A local average in the lattice gas with at most two particles to a bond on the square–octagon lattice

The infinite square–octagon lattice has sites A, B, C and D in each cell (x,y). The bonds are A–B, A–C, A–D(0,−1), B–C(−1,0), B–D, C–D and their translates, where a bare letter means cell 0. Each site holds n = 0 to 2 particles, and cᵢⱼ is 1 if nᵢ + nⱼ > 2 and otherwise 0. The Boltzmann weight has a factor (1 − cᵢⱼ) for each bond and 4^nᵢ for each site. Bound ⟨nᵢ⟩ on site B, averaged over the lattice's symmetries, in any periodic Gibbs state.

Bounds are rounded outwards (lower ones down, upper ones up), and the gaps between them come from the printed numbers.

Averaging over lattice symmetries keeps a state Gibbs. In a Gibbs state any finite set of free sites has Boltzmann probabilities given its boundary (the Dobrushin–Lanford–Ruelle equations), but the boundary's distribution is unknown. So any quantity's average lies between its least and greatest conditional mean, and terms that average to zero by symmetry may be added to it first. The tables give these conditional means, with one boundary state for each distinct row of means, and in each ⟨X⟩ is the wanted average. Boundary states that break an exclusion, or leave the free sites no allowed state, cannot occur and are left out.

Let site 0 = A be free, with the boundary 1 = B, 2 = C, 3 = D(0,−1). Take X = n₀, Y = (n₁ + n₂ + n₃)/3, V = n₀² and W = (n₁² + n₂² + n₃²)/3. By symmetry ⟨X⟩ = ⟨Y⟩ and ⟨V⟩ = ⟨W⟩.
boundary | odds 0:1:2 | X | Y | V | W | X + (7/9)(X − Y) − (7/9)(V − W) | X − (2/3)(X − Y) + (2/19)(V − W)
000 | 1:4:16 | 12/7 | 0 | 68/21 | 0 | 0.529 | 52/57
001 | 1:4:0 | 4/5 | 1/3 | 4/5 | 1/3 | 0.800 | 0.538
002 | 1:0:0 | 0 | 2/3 | 0 | 4/3 | 14/27 | 0.304
011 | 1:4:0 | 4/5 | 2/3 | 4/5 | 2/3 | 0.800 | 0.725
012 | 1:0:0 | 0 | 1 | 0 | 5/3 | 14/27 | 0.491
022 | 1:0:0 | 0 | 4/3 | 0 | 8/3 | 1.037 | 0.608
111 | 1:4:0 | 4/5 | 1 | 4/5 | 1 | 0.800 | 52/57
112 | 1:0:0 | 0 | 4/3 | 0 | 2 | 14/27 | 0.678
122 | 1:0:0 | 0 | 5/3 | 0 | 3 | 1.037 | 0.795
222 | 1:0:0 | 0 | 2 | 0 | 4 | 1.556 | 52/57
X + (7/9)(X − Y) − (7/9)(V − W) is least at 002, 012 and 112, so ⟨X⟩ ≥ 14/27. X − (2/3)(X − Y) + (2/19)(V − W) is greatest at 000, 111 and 222, so ⟨X⟩ ≤ 52/57.

Let sites 0 = D(0,−1) and 1 = A be free, with the boundary 2 = B(0,−1), 3 = C(0,−1), 4 = B, 5 = C. Take X = (n₀ + n₁)/2, Y = (n₀² + n₁²)/2, V = (n₂² + n₃² + n₄² + n₅²)/4 and W = (n₂ + n₃ + n₄ + n₅)/4. By symmetry ⟨Y⟩ = ⟨V⟩ and ⟨X⟩ = ⟨W⟩.
boundary | odds 00:01:02:10:11:20 | X | Y | V | W | X − (24/25)(Y − V) + (47/39)(X − W) | X + (1/19)(Y − V) − (2/13)(X − W)
0000 | 1:4:16:4:16:16 | 52/57 | 28/19 | 0 | 0 | 0.597 | 0.849
0001 | 1:4:0:4:16:16 | 36/41 | 52/41 | 1/4 | 1/4 | 0.657 | 0.835
0002 | 1:0:0:4:0:16 | 6/7 | 34/21 | 1 | 1/2 | 0.693 | 0.835
0011 | 1:4:0:4:16:16 | 36/41 | 52/41 | 1/2 | 1/2 | 0.596 | 425/494
0012 | 1:0:0:4:0:16 | 6/7 | 34/21 | 5/4 | 3/4 | 0.632 | 0.860
0022 | 1:0:0:4:0:16 | 6/7 | 34/21 | 2 | 1 | 1.051 | 0.859
0101 | 1:4:0:4:16:0 | 4/5 | 4/5 | 1/2 | 1/2 | 0.874 | 0.770
0102 | 1:0:0:4:0:0 | 2/5 | 2/5 | 5/4 | 3/4 | 0.794 | 0.409
0111 | 1:4:0:4:16:0 | 4/5 | 4/5 | 3/4 | 3/4 | 0.812 | 0.795
0112 | 1:0:0:4:0:0 | 2/5 | 2/5 | 3/2 | 1 | 0.733 | 0.434
0122 | 1:0:0:4:0:0 | 2/5 | 2/5 | 9/4 | 5/4 | 1.152 | 0.433
0202 | 1:0:0:0:0:0 | 0 | 0 | 2 | 1 | 0.715 | 0.049
0212 | 1:0:0:0:0:0 | 0 | 0 | 9/4 | 5/4 | 0.654 | 0.074
0222 | 1:0:0:0:0:0 | 0 | 0 | 3 | 3/2 | 1.072 | 0.073
1111 | 1:4:0:4:16:0 | 4/5 | 4/5 | 1 | 1 | 0.751 | 0.820
1112 | 1:0:0:4:0:0 | 2/5 | 2/5 | 7/4 | 5/4 | 0.672 | 0.460
1122 | 1:0:0:4:0:0 | 2/5 | 2/5 | 5/2 | 3/2 | 1.090 | 0.459
1212 | 1:0:0:0:0:0 | 0 | 0 | 5/2 | 3/2 | 77/130 | 0.099
1222 | 1:0:0:0:0:0 | 0 | 0 | 13/4 | 7/4 | 1.011 | 0.098
2222 | 1:0:0:0:0:0 | 0 | 0 | 4 | 2 | 1.430 | 0.097
X − (24/25)(Y − V) + (47/39)(X − W) is least at 1212, so ⟨X⟩ ≥ 77/130. X + (1/19)(Y − V) − (2/13)(X − W) is greatest at 0011, so ⟨X⟩ ≤ 425/494.

Using every such identity gives a linear program for the boundary states' probabilities. Each row below adds one set of free sites, which replaces any that it contains. Gaps are relative to |⟨nᵢ⟩|, which is 0.774 at the last row's midpoint.
region added | unknowns | ⟨nᵢ⟩ ≥ | ⟨nᵢ⟩ ≤ | gap | time
each single site | 18 | 0.521 | 0.913 | 51% | 0.02 s
D(0,−1), A | 27 | 0.595 | 0.860 | 34% | 0.01 s
A, B | 57 | 0.720 | 0.835 | 15% | 0.03 s
A, B, C | 81 | 0.736 | 0.835 | 13% | 0.04 s
B(0,−1), D(0,−1), A | 216 | 0.748 | 0.835 | 11% | 0.2 s
A, B, C, D | 183 | 0.750 | 0.835 | 11% | 0.1 s
A, B, C, D, A(0,1) | 135 | 0.753 | 0.818 | 8.4% | 0.1 s
D(0,−1), A, B, C, D, A(0,1) | 216 | 0.757 | 0.818 | 7.9% | 0.5 s
A, B, C, D, A(0,1), B(0,1), C(0,1) | 621 | 0.757 | 0.791 | 4.4% | 8 s

In row 7, the range is [0.054, 1.715] from one region and its own symmetries alone, [0.740, 0.818] with identities between single sites and [0.753, 0.818] with those between pairs. With the weight 4^(nᵢ) changed to w^(nᵢ), row 7 gives [0.609, 0.642] at w = 5/3, [0.680, 0.730] at w = 5/2, [0.800, 0.876] at w = 6 and [0.820, 0.927] at w = 10.